Order of two Bloch levels at Γ in a hexagonal lattice with space group P6₃/mmc

A particle in the infinite continuum has H = −∇² + V, with

V = −0.4 C₁
C₁ = [sin x − sin y − sin(x − y)] sin z

The coordinates are the phases bᵢ·r of the cell's reciprocal basis, so ∇² = ∂x² + ∂x∂y + ∂y² + 0.5∂z², with energies in units of ħ²b₁²/2m. Reciprocal vectors G = (h, j, l) have integer entries, and |G|² = h² + hj + j² + 0.5l².

At Bloch vector k = (0, 0, 0), sector A is even under (x, y, z) → (−x + y, y, z), and odd under (−x, −x + y, z + π) and (x, y, −z + π). Sector B is even under (−x + y, y, z) and (x, y, −z + π), and odd under (−x, −x + y, z + π). Bound their lowest levels, E_A and E_B, and Δ = E_B − E_A.

Bounds are rounded outwards (lower ones down, upper ones up). Percentages and bounds on Δ come from the printed numbers.

Term by term V ≥ −(0.4×3) = −1.2, and subdividing the cell proves V ≥ v = −1.04.

Sector A has symmetrized waves of kinetic energy 0.5, 1.5, 3, …, of which nine are needed.

function | kinetic energy t | mean square
f₁ = cos z | 0.5 | 1/2
f₂ = [cos x + cos y + cos(x − y)] cos z | 1.5 | 3/4
f₃ = [sin x − sin y − sin(x − y)] sin 2z | 3 | 3/4
f₄ = [cos(2x − y) + cos(x − 2y) + cos(x + y)] cos z | 3.5 | 3/4
f₅ = [cos 2x + cos 2y + cos(2x − 2y)] cos z | 4.5 | 3/4
f₆ = cos 3z | 4.5 | 1/2
f₇ = [cos x + cos y + cos(x − y)] cos 3z | 5.5 | 3/4
f₈ = [cos(2x − y) + cos(x − 2y) + cos(x + y)] cos 3z | 7.5 | 3/4
f₉ = [cos 2x + cos 2y + cos(2x − 2y)] cos 3z | 8.5 | 3/4

C₁f₁ = (1/2) f₃
Vf₁ = −0.2 f₃
C₁f₃ = (3/4) f₁ − (1/2) f₂ + (1/2) f₄ − (1/4) f₅ − (3/4) f₆ + (1/2) f₇ − (1/2) f₈ + (1/4) f₉
Vf₃ = −0.3 f₁ + 0.2 f₂ − 0.2 f₄ + 0.1 f₅ + 0.3 f₆ − 0.2 f₇ + 0.2 f₈ − 0.1 f₉

So f₁ has energy θ = 0.5, and squared couplings (after normalization) w₃ = 0.2²×(3/2) = 0.06. Orthogonal to f₁ and f₃, H ≥ t + v ≥ 1.5 − 1.04 = 0.46. So E = 0.4347 is a lower bound if the Schur complement of H − E on f₁ and f₃ is nonnegative. Each other function lowers that by at most the product of its couplings over t + v − E, which leaves 1/2 × [[a, b], [b, c]], with
a = 0.0653
c = 3.84795 − 0.06/0.0253 − 0.06/2.0253 − 0.105/3.0253 − 0.06/4.0253 − 0.06/6.0253 − 0.015/7.0253 ≥ 1.38507
b = −0.3
As a > 0 and ac ≥ b², E_A ≥ 0.4347. From above, f₁ + u f₃ has energy (0.5 − 0.6 u + 4.5 u²)/(1 + 1.5 u²), and u = 0.079 gives E_A ≤ 0.4763.

Sector B starts at t = 0.5, 1, 1.5, …, of which six are needed.

function | t | mean square
g₁ = sin z | 0.5 | 1/2
g₂ = sin x − sin y − sin(x − y) | 1 | 3/2
g₃ = [cos x + cos y + cos(x − y)] sin z | 1.5 | 3/4
g₄ = [sin x − sin y − sin(x − y)] cos 2z | 3 | 3/4
g₅ = [cos(2x − y) + cos(x − 2y) + cos(x + y)] sin z | 3.5 | 3/4
g₆ = [cos 2x + cos 2y + cos(2x − 2y)] sin z | 4.5 | 3/4

C₁g₁ = (1/2) g₂ − (1/2) g₄
Vg₁ = −0.2 g₂ + 0.2 g₄
C₁g₂ = (3/2) g₁ − g₃ + g₅ − (1/2) g₆
Vg₂ = −0.6 g₁ + 0.4 g₃ − 0.4 g₅ + 0.2 g₆

Here θ = 0.5, and w₂ = 0.2²×3 = 0.12 and w₄ = 0.2²×(3/2) = 0.06. Keeping g₁ and g₂, with E = 0.199 below 1.5 − 1.04:
a = 0.301 − 0.06/1.761 ≥ 0.2669
c = 2.403 − 0.24/0.261 − 0.24/2.261 − 0.06/3.261 ≥ 1.3589
b = −0.6
As a > 0 and ac ≥ b², E_B ≥ 0.199. From above, g₁ + u g₂ has energy (0.5 − 1.2 u + 3 u²)/(1 + 3 u²), and u = 0.3 gives E_B ≤ 0.323.

So far −0.2773 ≤ Δ ≤ −0.1117, which already puts B lower. Now let P project on a sector's n functions of least kinetic energy, listed above or not. Ritz's upper bound ignores the rest. Schur's lower bound keeps the couplings to them, but lowers V to −1.04 among them. Aronszajn's lowers W = V + 1.04 ≥ 0 to WP(PWP)⁻¹PW, and also bounds the second level, which Temple's inequality needs.

sector | n | Ritz (upper) | Schur | Aronszajn | Temple | (upper − best lower)/splitting | time
A | 1 | 0.500 | 0.459 | 0.459 | no bound | 21% | 5 ms
A | 3 | 0.47586 | 0.47524 | 0.47528 | 0.47391 | 0.29% | 5 ms
A | 7 | 0.475480 | 0.475394 | 0.475395 | 0.474960 | 0.043% | 5 ms
A | 16 | 0.47540540 | 0.47540527 | 0.47540527 | 0.47540404 | 6.6×10⁻⁵% | 5 ms
B | 1 | 0.50 | −0.22 | −0.12 | no bound | 314% | 5 ms
B | 3 | 0.308 | 0.264 | 0.268 | 0.194 | 20% | 5 ms
B | 8 | 0.27818 | 0.27787 | 0.27788 | 0.27608 | 0.15% | 5 ms
B | 18 | 0.27791886 | 0.27791824 | 0.27791825 | 0.27791042 | 0.00031% | 6 ms

Hence −0.19748715 ≤ Δ ≤ −0.19748641, and B is lower. Among all the levels at this k (uncertified), E_A is band 3 and E_B is band 2.

First-order perturbation theory gives Δ = 0, missing the splitting. Second order gives 0.5 − 0.06/2.5 ≈ 0.47600 for A, which is provably too high, by about 0.30% of |Δ|. For B it gives 0.5 − 0.12/0.5 − 0.06/2.5 ≈ 0.23600, which is provably too low, by about 21% of |Δ|.

Against E_B ≈ 0.2779183 (from a more precise calculation), at n = 8 the Ritz value, 0.2781794, is 0.0002611 too high and the Schur bound, 0.2778760, is 0.0000423 too low. The omitted part of the state has mean kinetic energy 6.4 and mean potential −0.3 (uncertified), where the bound assumes −1.04. Giving every omitted function the least of their kinetic energies, 5.5, makes the Schur bound 0.2778041, which multiplies its error by 2.7. Using the floor −1.2 instead makes the Schur bound 0.2778658, which multiplies its error by 1.2.